A ground-state bootstrap for a spin-½ chain with XIZ, ZIX, XXZ, ZXX and X terms

Each site n ∈ ℤ has a spin ½, with Pauli matrices Xₙ, Yₙ, Zₙ, and

H = Σₙ [XₙZₙ₊₂ + ZₙXₙ₊₂ + 0.5 (XₙXₙ₊₁Zₙ₊₂ + ZₙXₙ₊₁Xₙ₊₂) − Xₙ].

Without a trial state, bound ⟨Xₙ⟩ and the energy per site, e, in every translation-invariant ground state.

Bounds are rounded outwards (lower ones down, upper ones up). Widths and percentages come from the printed bounds.

A ground state is stationary and no local operator A can lower its energy, so ⟨[H, A]⟩ = 0 and ⟨A†[H, A]⟩ ≥ 0. Here

[H, Xₙ] = 2i(Xₙ₋₂Yₙ + YₙXₙ₊₂ + 0.5Xₙ₋₂Xₙ₋₁Yₙ + 0.5YₙXₙ₊₁Xₙ₊₂),
[H, Yₙ] = 2i(−Zₙ − Xₙ₋₂Xₙ + Zₙ₋₂Zₙ − XₙXₙ₊₂ + ZₙZₙ₊₂ − 0.5Xₙ₋₂Xₙ₋₁Xₙ + 0.5Zₙ₋₂Xₙ₋₁Zₙ + 0.5Xₙ₋₁ZₙZₙ₊₁ + 0.5Zₙ₋₁ZₙXₙ₊₁ − 0.5XₙXₙ₊₁Xₙ₊₂ + 0.5ZₙXₙ₊₁Zₙ₊₂),
[H, Zₙ] = 2i(Yₙ − Zₙ₋₂Yₙ − YₙZₙ₊₂ − 0.5Zₙ₋₂Xₙ₋₁Yₙ − 0.5Xₙ₋₁YₙZₙ₊₁ − 0.5Zₙ₋₁YₙXₙ₊₁ − 0.5YₙXₙ₊₁Zₙ₊₂).

A semidefinite program over locally translation-invariant density matrices on four spins gives only ⟨Xₙ⟩ ≥ −1. Each line adds one equation, or the real part of one inequality, rescaled and with its strings translated to the origin. It was picked for its gain and brevity, from up to 12 violated ones tried at that step. Its value at the previous optimum and the program's new bound follow. Any last steps that gained almost nothing are left out.
- A = Z₁Y₂ + 2iZ₁Z₂: ⟨20X₁ + 16Z₁ − 8X₁X₂ + 4X₁Z₂ − 22X₁Z₃ − 18Z₁X₃ − X₁X₂Z₃ − 11Z₁X₂X₃ + 8Z₁X₃X₄ + 4Z₁X₂X₃X₄⟩ ≥ 8 (was −28.00), and now ⟨Xₙ⟩ ≥ −0.778.
- A = Y₁ + 3iZ₁: ⟨20X₁ + 24Z₁ + 6X₁Z₂ + 6Z₁X₂ − 16X₁Z₃ − 16Z₁X₃ − 21X₁X₂Z₃ − 21Z₁X₂X₃⟩ ≥ 12 (was −7.72), and now ⟨Xₙ⟩ ≥ −0.503.
- A = Y₁: ⟨2Z₁ + 4X₁X₃ − 4Z₁Z₃ + 2X₁X₂X₃ − X₁Z₂Z₃ − 2Z₁X₂Z₃ − Z₁Z₂X₃⟩ = 0 (was 1.31), and now ⟨Xₙ⟩ ≥ −0.489.
- A = Y₁Z₂: ⟨X₁Z₂ + 2Y₁Y₂ − 2Z₁Z₂ − 2X₁Z₂X₃ − 2Z₁Y₂Y₃ + 2Z₁Z₂Z₃ − 2Y₁Y₂Z₄ − 2X₁X₃Z₄ + 2Z₁Z₃Z₄ − X₁X₂X₃Z₄ − Y₁Y₂X₃Z₄ + Z₁X₂Z₃Z₄⟩ = 0 (was 1.34), and now ⟨Xₙ⟩ ≥ −0.476.

Starting afresh from ⟨Xₙ⟩ ≤ 1:
- A = Y₁: ⟨2Z₁ + 4X₁X₃ − 4Z₁Z₃ + 2X₁X₂X₃ − X₁Z₂Z₃ − 2Z₁X₂Z₃ − Z₁Z₂X₃⟩ = 0 (was 6.00), and now ⟨Xₙ⟩ ≤ 0.813.

Starting afresh from e ≤ 2.001:
- A = X₁Y₂: ⟨X₁ − 3X₁Z₃ − 3Z₁X₃ − 2X₁X₂Z₃ − Z₁X₂X₃⟩ ≥ 0 (was −6.00), and now e ≤ 0.637.
- A = Z₁Y₂ + 3iZ₁Z₂: ⟨40X₁ + 24Z₁ − 12X₁X₂ + 6X₁Z₂ − 42X₁Z₃ − 36Z₁X₃ − 7X₁X₂Z₃ − 21Z₁X₂X₃ + 12Z₁X₃X₄ + 6Z₁X₂X₃X₄⟩ ≥ 12 (was −26.85), and now e ≤ 0.229.
- A = 3Z₁ + iX₁Y₂: ⟨10X₁ − 12X₁Z₃ − 12Z₁X₃ − 11X₁X₂Z₃ + 3X₁Z₂X₃ − 10Z₁X₂X₃ − 6Z₁Z₂Z₃⟩ ≥ 0 (was −10.26), and now e ≤ 0.154.

The state may be averaged over complex conjugation and over the Pauli strings that commute with H, which settles many equations. With the remaining ones that fit the window (for single strings A within it), and the inequalities of all A on k adjacent spins, the bounds are as follows. Widths are those of e, relative to the estimate |e| ≈ 2.33467 from the trial state below.

spins | k | equations | ⟨Xₙ⟩ | e | width / |e| | time
3 | 1 | 1 | −0.479 to 0.812 | −2.727 to 0.147 | 123% | 0.07 s
4 | 2 | 5 | −0.411 to 0.810 | −2.703 to −0.089 | 112% | 0.2 s
5 | 3 | 22 | 0.307 to 0.765 | −2.3692 to −1.553 | 35% | 2 s
6 | 3 | 92 | 0.364 to 0.762 | −2.358 to −1.651 | 30% | 33 s

A matrix-product state of bond dimension 32 has ⟨Xₙ⟩ = 0.7386 and proves e ≤ −2.33467. On five spins:

conditions | ⟨Xₙ⟩
equations only | −0.746 to 0.766
equations, k = 1 | −0.400 to 0.766
equations, k = 2 | −0.304 to 0.766
equations, k = 3 | 0.307 to 0.765
e ≤ −2.33467 only | 0.623 to 0.797
equations, k = 3, e ≤ −2.33467 | 0.684 to 0.746

The interval from commutators, of width 0.458, is 2.6 times wider than the one from the trial energy, of width 0.174. On five spins positivity alone gives e ≥ −2.3723, and commutators raise that to −2.3692, closing about 8% of its gap to −2.33467. Without a trial state, the best bounds are 0.364 ≤ ⟨Xₙ⟩ ≤ 0.762 and −2.358 ≤ e ≤ −1.651. They come from the first table's row for six spins. The programs' certificates are not printed.